Energy bounds for the spin-3/2 Heisenberg chain with bonds from the substitution A → AAB, B → BBA

An infinite chain has spins Sₙ of length 3/2 (ħ = 1). A bond of type A adds 0.75 Sₙ·Sₙ₊₁ to H, and one of type B adds Sₙ·Sₙ₊₁. The letters are those of the infinite word that A → AAB, B → BBA generates. Bound the ground-state energy per site, e.

Bounds are rounded outwards (lower ones down, upper ones up). Gaps come from the printed bounds.

The word begins AABAABBBAAABAABBBABBABBA. The letter counts transform by [[2, 1], [1, 2]], with leading eigenvalue 3, so A and B have frequencies 1/2 and 1/2. Counting longer words in the substituted ones gives theirs likewise. Share each term equally among the windows of three spins that hold it. H is the sum of the windows' operators, so e is at least the mean of their lowest levels.

bonds | frequency | operator | lowest level
AA | 1/4 | 0.375 S₁·S₂ + 0.375 S₂·S₃ | −2.25
AB | 1/4 | 0.375 S₁·S₂ + 0.5 S₂·S₃ | −2.63443
BA | 1/4 | 0.5 S₁·S₂ + 0.375 S₂·S₃ | −2.63443
BB | 1/4 | 0.5 S₁·S₂ + 0.5 S₂·S₃ | −3

So e ≥ −2.6298.

From above, cut the chain into blocks in symmetrized ground states, so that cut bonds average to zero. For example, open blocks have ground energies −2.813 for A, −3.750 for B, −6.886 for AAA, −7.721 for AAB, −7.553 for ABA, −8.360 for ABB, −8.569 for BAB and −9.181 for BBB. Optimized cuts give e ≤ −1.643 for blocks of up to 2 spins, −2.049 for 4, −2.172 for 6 and −2.259 for 8. With up to six, the main blocks are BBABB (18% of the spins), AABBB (16%) and BAABA (11%). After 6 substitutions A and B become blocks of 729 and 729 spins that tile the chain with the frequencies of A and B. On them, matrix-product states of bond dimension 16 have energies of at most −1803.95 and −1803.92, so the mean energy over the mean length gives e ≤ −2.474.

In the optimized lower bounds below, each window may pass to the next any operator on their common spins, which can beat the shares printed above. A gap is the distance to −2.474, as a fraction of |e| ≈ 2.474.

spins | words | equal shares | gap | optimized | gap | time
3 | 4 | −2.6298 | 6.3% | −2.6298 | 6.3% | 0.2 s
4 | 8 | −2.681 | 8.4% | −2.628 | 6.2% | 1 s
5 | 12 | −2.568 | 3.8% | −2.540 | 2.7% | 7 s

Hence −2.540 ≤ e ≤ −2.474. The lower bound comes from the optimized windows of five spins in this table, by a separate certificate that is not printed.